Bazley's bounds for two particles on a sphere, with Rydberg-dressed repulsion

Two spin-½ fermions on the surface of a sphere in ℝ³ have H = −½(∇₁² + ∇₂²) + V, with V = 10/(1 + r⁶) along the chord r, for unit radius. E is the second level of symmetry ³Dᵉ, whose states are functions of r times x₁y₁ − x₂y₂.

Bounds are rounded outwards (lower ones down, upper ones up). Gaps come from the printed numbers.

Write the state as f(r) times the free state with orbital momenta 0 and 2. On f, H = 3 + K + V, and means ⟨…⟩ have the weight r³(4 − r²) on [0, 2]. Here Krᵏ = ¼k(k + 6) rᵏ − k(k + 2) rᵏ⁻², so Kr² = −8 + 4r². ⟨Krᵏ⟩ = 0 gives ⟨r²⟩ = 2, ⟨r⁴⟩ = 24/5, ⟨r⁶⟩ = 64/5, ⟨r⁸⟩ = 256/7 and ⟨r¹⁰⟩ = 768/7.

K has eigenfunctions f₀ = 1 and f₁ = 1 − (1/2)r², at 0 and 4, and ⟨f₁²⟩ = ⟨1 − r² + (1/4)r⁴⟩ = 1 − 2 + 6/5 = 1/5. If P projects on the first n, Schwarz's inequality gives Bazley's V ≥ P(PV⁻¹P)⁻¹P. K plus this smaller operator is an n × n matrix with all other levels untouched, so its levels are lower bounds. V⁻¹ = (1 + r⁶)/10 needs
⟨f₀|1 + r⁶|f₀⟩ = ⟨1 + r⁶⟩ = 1 + 64/5 = 69/5
⟨f₀|1 + r⁶|f₁⟩ = ⟨1 − (1/2)r² + r⁶ − (1/2)r⁸⟩ = 1 − 1 + 64/5 − 128/7 = −192/35
⟨f₁|1 + r⁶|f₁⟩ = ⟨1 − r² + (1/4)r⁴ + r⁶ − r⁸ + (1/4)r¹⁰⟩ = 27/7.
Normalized, V⁻¹ ≈ [[1.380, −1.227], [−1.227, 1.929]], which is inverted before rounding.
For n = 2, inverting and adding K gives [[1.667, 1.060], [1.060, 5.193]], with second eigenvalue 3.43 + √(1.763² + 1.060²) ≈ 5.487 < 10, so E − 3 ≥ 5.487.

Rayleigh–Ritz in the same functions gives upper bounds. Here are the bounds on E − 3, with gaps relative to V's shift of this level, about 3.08.
n | lower | upper | gap
2 | 5.487 | 8.428 | 95%
3 | 6.959 | 7.088 | 4.2%
4 | 7.031 | 7.088 | 1.9%
8 | 7.07705 | 7.07786 | 0.026%
16 | 7.07781666 | 7.07781682 | 5.2×10⁻⁶%
32 | 7.07781681707 | 7.07781681708 | 3.2×10⁻¹⁰%
Altogether 10.07781681707 ≤ E ≤ 10.07781681708.